Casimir bounds for a Heisenberg magnet on an infinite decorated chain of three sites per cell

Site i has spin sᵢ and spin vector Sᵢ (ħ = 1). H is the sum of h over all shifts of the site numbers by multiples of 3. Enclose the ground-state energy per cell, e₀, for
  (a) h = S₁·S₂ + S₁·S₃ + S₁·S₅ + 3S₃·S₄ + S₃·S₆, with all spins 1/2
  (b) h = S₁·S₂ + S₁·S₃ + 4S₁·S₅ + S₃·S₄ + 3S₃·S₆, with all spins 1/2

(a) Giving each term its own lowest eigenvalue, e₀ ≥ −21/4. Larger blocks can do better, and the addition of angular momenta solves some of them. Translates of a term count as the same term.

If the spins of two groups of sites add up to p ≥ q, the scalar product of their spin vectors is at least −q(p + 1). Allowing stars (a site with some of its neighbours), write h as the sum of the left sides in
  (3/2)S₄·S₃ ≥ −(3/2)·(1/2)·(3/2) = −9/8
  (1/2)S₄·(S₃ + S₅ + S₈) ≥ −(1/2)·(1/2)·(5/2) = −5/8
  (1/2)S₄·(S₃ + S₅ + S₆ + S₈) ≥ −(1/2)·(1/2)·3 = −3/4
  (1/2)S₆·(S₃ + S₄ + S₇ + S₉) ≥ −3/4
The shared terms add up: 3/2 + 1/2 + 1/2 + 1/2 = 3 for S₃·S₄; 1/2 + 1/2 = 1 for S₁·S₂, S₁·S₅, S₁·S₃; (1/2)·2 = 1 for S₃·S₆. So e₀ ≥ −13/4 = −3.25.

Over all pairs of a group with total spin S, Σ Sᵢ·Sⱼ = [S(S+1) − Σ sᵢ(sᵢ+1)]/2. Allowing fully connected groups, write h as the sum of the left sides in
  S₄·S₃ ≥ −(1/2)·(3/2) = −3/4
  S₄·(S₃ + S₅ + S₈) ≥ −(1/2)·(5/2) = −5/4
  S₃·S₄ + S₃·S₆ + S₄·S₆ ≥ (3/4 − 3·(3/4))/2 = −3/4
Here 1 + 1 + 1 = 3 for S₃·S₄. So e₀ ≥ −11/4 = −2.75. Allowing bipartite blocks (two groups with every bond between them) gains nothing.

For an upper bound, take the state, repeated every three sites, with
  the singlet S₃·S₄ = −3/4
  S₂ᶻ = 1/2
A bond between separate factors of the state gives ⟨Sᵢᶻ⟩⟨Sⱼᶻ⟩. This gives ⟨h⟩ = 3·(−3/4) = −9/4 = −2.25.

Hence −2.75 ≤ e₀ ≤ −2.25, a gap of 22% of the trial energy's depth below the spectrum's mean (at 0). A ring of 12 sites gives −2.434 (uncertified).

(b) Term by term, e₀ ≥ −15/2.

Allowing stars, write h as the sum of the left sides in
  3S₁·S₅ ≥ −3·(1/2)·(3/2) = −9/4
  S₁·(S₂ + S₅) ≥ −(1/2)·2 = −1
  (1/2)S₆·(S₃ + S₉) ≥ −(1/2)·(1/2)·2 = −1/2
  S₆·(S₃ + S₄ + S₇ + S₉) ≥ −(1/2)·3 = −3/2
Here 3 + 1 = 4 for S₁·S₅; (1/2)·2 + 1·2 = 3 for S₃·S₆. So e₀ ≥ −21/4 = −5.25.

Allowing fully connected groups, write h as the sum of the left sides in
  3S₁·S₅ ≥ −9/4
  S₁·(S₂ + S₅) ≥ −1
  S₆·(S₃ + S₉) ≥ −1
  S₃·S₄ + S₃·S₆ + S₄·S₆ ≥ −3/4
Here 3 + 1 = 4 for S₁·S₅; 1·2 + 1 = 3 for S₃·S₆. So e₀ ≥ −5. Allowing bipartite blocks gains nothing.

For an upper bound, take the state, repeated every six sites, with
  the singlets S₁·S₅ = S₄·S₈ = S₆·S₉ = −3/4
Two cells give e₀ ≤ [4·(−3/4) + 4·(−3/4) + 3·(−3/4)]/2 = −33/8 = −4.125.

Hence −5 ≤ e₀ ≤ −4.125, a gap of 21% of the trial energy's depth below the spectrum's mean (at 0). A ring of 12 sites gives −4.538.